A ground-state mean from energy bounds: the XYZ model on a triangle

Each site has a spin ½ with Pauli matrices X, Y, Z, and a string is a product of these. Enclose ⟨O⟩ in any ground state, for
  (a) H = −2X₁X₂ − 2X₁X₃ − 2X₂X₃ − 3Y₁Y₂ − 3Y₁Y₃ − 3Y₂Y₃ + 2Z₁Z₂ + 2Z₁Z₃ + 2Z₂Z₃
    O = X₁X₂ + X₁X₃ + X₂X₃
  (b) H = −X₁X₂ − X₁X₃ − X₂X₃ − 4Y₁Y₂ − 4Y₁Y₃ − 4Y₂Y₃ + 2Z₁Z₂ + 2Z₁Z₃ + 2Z₂Z₃
    O = X₁X₂ + X₁X₃ + X₂X₃
  (c) H = −3X₁X₂ − 3X₁X₃ − 3X₂X₃ − Y₁Y₂ − Y₁Y₃ − Y₂Y₃ + 2Z₁Z₂ + 2Z₁Z₃ + 2Z₂Z₃
    O = X₂X₃

Bounds are rounded outwards (lower ones down, upper ones up). Percentages come from the rounded numbers as printed.

(a) For an upper bound, take the state (unnormalized, with Z = 1 on ↑):
  5|↑↑↓⟩ + 5|↑↓↑⟩ + 5|↓↑↑⟩ − |↓↓↓⟩ on sites 1, 2 and 3, with ⟨X₁X₂⟩ = ⟨X₁X₃⟩ = ⟨X₂X₃⟩ = 10/19, ⟨Y₁Y₂⟩ = ⟨Y₁Y₃⟩ = ⟨Y₂Y₃⟩ = 15/19, ⟨Z₁Z₂⟩ = ⟨Z₁Z₃⟩ = ⟨Z₂Z₃⟩ = −6/19
This gives ⟨H⟩ = −2·(10/19) − 2·(10/19) − 2·(10/19) − 3·(15/19) − 3·(15/19) − 3·(15/19) + 2·(−6/19) + 2·(−6/19) + 2·(−6/19) = −231/19 ≤ −12.1578.

If K = H + λO has ⟨K⟩ ≥ L in every state, then in a ground state λ⟨O⟩ is at least L minus the trial energy.

For λ = 1, K = −X₁X₂ − X₁X₃ − X₂X₃ − 3Y₁Y₂ − 3Y₁Y₃ − 3Y₂Y₃ + 2Z₁Z₂ + 2Z₁Z₃ + 2Z₂Z₃. On any set of mutually anticommuting strings P, Σ⟨P⟩² ≤ 1, because the operator Σ⟨P⟩P has the mean Σ⟨P⟩² and squares to that same number. These inequalities can be added with weights. The weighted sets
  1 × {X₂X₃, Y₁Y₂, Z₁Z₃}
  1 × {X₁X₂, Y₁Y₃, Z₂Z₃}
  1 × {X₁X₃, Y₂Y₃, Z₁Z₂}
add up to ⟨X₁X₂⟩² + ⟨X₁X₃⟩² + ⟨X₂X₃⟩² + ⟨Y₁Y₂⟩² + ⟨Y₁Y₃⟩² + ⟨Y₂Y₃⟩² + ⟨Z₁Z₂⟩² + ⟨Z₁Z₃⟩² + ⟨Z₂Z₃⟩² ≤ 3. By Cauchy–Schwarz, with each squared coupling divided by its coefficient in that sum,
  ⟨K⟩² ≤ 3·(1 + 1 + 1 + 9 + 9 + 9 + 4 + 4 + 4) = 126,
so ⟨O⟩ ≥ (−√126 + 12.1578) ≥ 0.932.

For λ = −1, K = −3X₁X₂ − 3X₁X₃ − 3X₂X₃ − 3Y₁Y₂ − 3Y₁Y₃ − 3Y₂Y₃ + 2Z₁Z₂ + 2Z₁Z₃ + 2Z₂Z₃. The weighted sets
  1 × {X₂X₃, Y₁Y₂, Z₁Z₃}
  1 × {X₁X₂, Y₁Y₃, Z₂Z₃}
  1 × {X₁X₃, Y₂Y₃, Z₁Z₂}
add up to ⟨X₁X₂⟩² + ⟨X₁X₃⟩² + ⟨X₂X₃⟩² + ⟨Y₁Y₂⟩² + ⟨Y₁Y₃⟩² + ⟨Y₂Y₃⟩² + ⟨Z₁Z₂⟩² + ⟨Z₁Z₃⟩² + ⟨Z₂Z₃⟩² ≤ 3. By Cauchy–Schwarz,
  ⟨K⟩² ≤ 3·(9 + 9 + 9 + 9 + 9 + 9 + 4 + 4 + 4) = 198,
so ⟨O⟩ ≤ (√198 − 12.1578) ≤ 1.914.

Hence 0.932 ≤ ⟨O⟩ ≤ 1.914, which is 16% of [−3, 3]. Numerically (uncertified) ⟨O⟩ ≈ 1.655.

(b) For an upper bound, take the state:
  |↑↑↑⟩ − 2|↑↓↓⟩ − 2|↓↑↓⟩ − 2|↓↓↑⟩ on sites 1, 2 and 3, with ⟨X₁X₂⟩ = ⟨X₁X₃⟩ = ⟨X₂X₃⟩ = 4/13, ⟨Y₁Y₂⟩ = ⟨Y₁Y₃⟩ = ⟨Y₂Y₃⟩ = 12/13, ⟨Z₁Z₂⟩ = ⟨Z₁Z₃⟩ = ⟨Z₂Z₃⟩ = −3/13
This gives ⟨H⟩ = −4/13 − 4/13 − 4/13 − 4·(12/13) − 4·(12/13) − 4·(12/13) + 2·(−3/13) + 2·(−3/13) + 2·(−3/13) = −174/13 ≤ −13.3846.

For λ = 1, K = −4Y₁Y₂ − 4Y₁Y₃ − 4Y₂Y₃ + 2Z₁Z₂ + 2Z₁Z₃ + 2Z₂Z₃. The weighted sets
  1 × {Y₁Y₂, Z₁Z₃}
  1 × {Y₁Y₃, Z₂Z₃}
  1 × {Y₂Y₃, Z₁Z₂}
add up to ⟨Y₁Y₂⟩² + ⟨Y₁Y₃⟩² + ⟨Y₂Y₃⟩² + ⟨Z₁Z₂⟩² + ⟨Z₁Z₃⟩² + ⟨Z₂Z₃⟩² ≤ 3. By Cauchy–Schwarz,
  ⟨K⟩² ≤ 3·(16 + 16 + 16 + 4 + 4 + 4) = 180,
so ⟨O⟩ ≥ (−√180 + 13.3846) ≥ −0.032.

For λ = −1, K = −2X₁X₂ − 2X₁X₃ − 2X₂X₃ − 4Y₁Y₂ − 4Y₁Y₃ − 4Y₂Y₃ + 2Z₁Z₂ + 2Z₁Z₃ + 2Z₂Z₃. The weighted sets
  1 × {X₂X₃, Y₁Y₂, Z₁Z₃}
  1 × {X₁X₂, Y₁Y₃, Z₂Z₃}
  1 × {X₁X₃, Y₂Y₃, Z₁Z₂}
add up to ⟨X₁X₂⟩² + ⟨X₁X₃⟩² + ⟨X₂X₃⟩² + ⟨Y₁Y₂⟩² + ⟨Y₁Y₃⟩² + ⟨Y₂Y₃⟩² + ⟨Z₁Z₂⟩² + ⟨Z₁Z₃⟩² + ⟨Z₂Z₃⟩² ≤ 3. By Cauchy–Schwarz,
  ⟨K⟩² ≤ 3·(4 + 4 + 4 + 16 + 16 + 16 + 4 + 4 + 4) = 216,
so ⟨O⟩ ≤ (√216 − 13.3846) ≤ 1.313.

Hence −0.032 ≤ ⟨O⟩ ≤ 1.313, which is 22% of [−3, 3]. Numerically ⟨O⟩ ≈ 1.000.

(c) For an upper bound, take the state:
  |↑↑↑⟩ − 5|↑↑↓⟩ − 5|↑↓↑⟩ + 3|↑↓↓⟩ − 5|↓↑↑⟩ + 3|↓↑↓⟩ + 3|↓↓↑⟩ − 2|↓↓↓⟩ on sites 1, 2 and 3, with ⟨X₁X₂⟩ = ⟨X₁X₃⟩ = ⟨X₂X₃⟩ = 94/107, ⟨Y₁Y₂⟩ = ⟨Y₁Y₃⟩ = ⟨Y₂Y₃⟩ = 42/107, ⟨Z₁Z₂⟩ = ⟨Z₁Z₃⟩ = ⟨Z₂Z₃⟩ = −29/107
This gives ⟨H⟩ = −3·(94/107) − 3·(94/107) − 3·(94/107) − 42/107 − 42/107 − 42/107 + 2·(−29/107) + 2·(−29/107) + 2·(−29/107) = −1146/107 ≤ −10.7102.

For λ = 3, K = −3X₁X₂ − 3X₁X₃ − Y₁Y₂ − Y₁Y₃ − Y₂Y₃ + 2Z₁Z₂ + 2Z₁Z₃ + 2Z₂Z₃. The weighted sets
  2 × {X₁X₃, Y₁Y₂, Z₂Z₃}
  2 × {X₁X₂, Y₁Y₃, Z₂Z₃}
  3 × {X₁X₂, Y₂Y₃, Z₁Z₃}
  3 × {X₁X₃, Y₂Y₃, Z₁Z₂}
add up to 5⟨X₁X₂⟩² + 5⟨X₁X₃⟩² + 2⟨Y₁Y₂⟩² + 2⟨Y₁Y₃⟩² + 6⟨Y₂Y₃⟩² + 3⟨Z₁Z₂⟩² + 3⟨Z₁Z₃⟩² + 4⟨Z₂Z₃⟩² ≤ 10. By Cauchy–Schwarz,
  ⟨K⟩² ≤ 10·(9/5 + 9/5 + 1/2 + 1/2 + 1/6 + 4/3 + 4/3 + 4/4) = 253/3,
so ⟨O⟩ ≥ (−√(253/3) + 10.7102)/3 ≥ 0.508.

For λ = −4, K = −3X₁X₂ − 3X₁X₃ − 7X₂X₃ − Y₁Y₂ − Y₁Y₃ − Y₂Y₃ + 2Z₁Z₂ + 2Z₁Z₃ + 2Z₂Z₃. The weighted sets
  6 × {X₂X₃, Y₁Y₂, Z₁Z₃}
  1 × {X₁X₃, Y₁Y₂, Z₂Z₃}
  4 × {X₁X₂, Y₁Y₃, Z₂Z₃}
  3 × {X₂X₃, Y₁Y₃, Z₁Z₂}
  3 × {X₁X₃, Y₂Y₃, Z₁Z₂}
add up to 4⟨X₁X₂⟩² + 4⟨X₁X₃⟩² + 9⟨X₂X₃⟩² + 7⟨Y₁Y₂⟩² + 7⟨Y₁Y₃⟩² + 3⟨Y₂Y₃⟩² + 6⟨Z₁Z₂⟩² + 6⟨Z₁Z₃⟩² + 5⟨Z₂Z₃⟩² ≤ 17. By Cauchy–Schwarz,
  ⟨K⟩² ≤ 17·(9/4 + 9/4 + 49/9 + 1/7 + 1/7 + 1/3 + 4/6 + 4/6 + 4/5) = 135983/630,
so ⟨O⟩ ≤ (√(135983/630) − 10.7102)/4 ≤ 0.996.

Hence 0.508 ≤ ⟨O⟩ ≤ 0.996, which is 24% of [−1, 1]. Numerically ⟨O⟩ ≈ 0.869.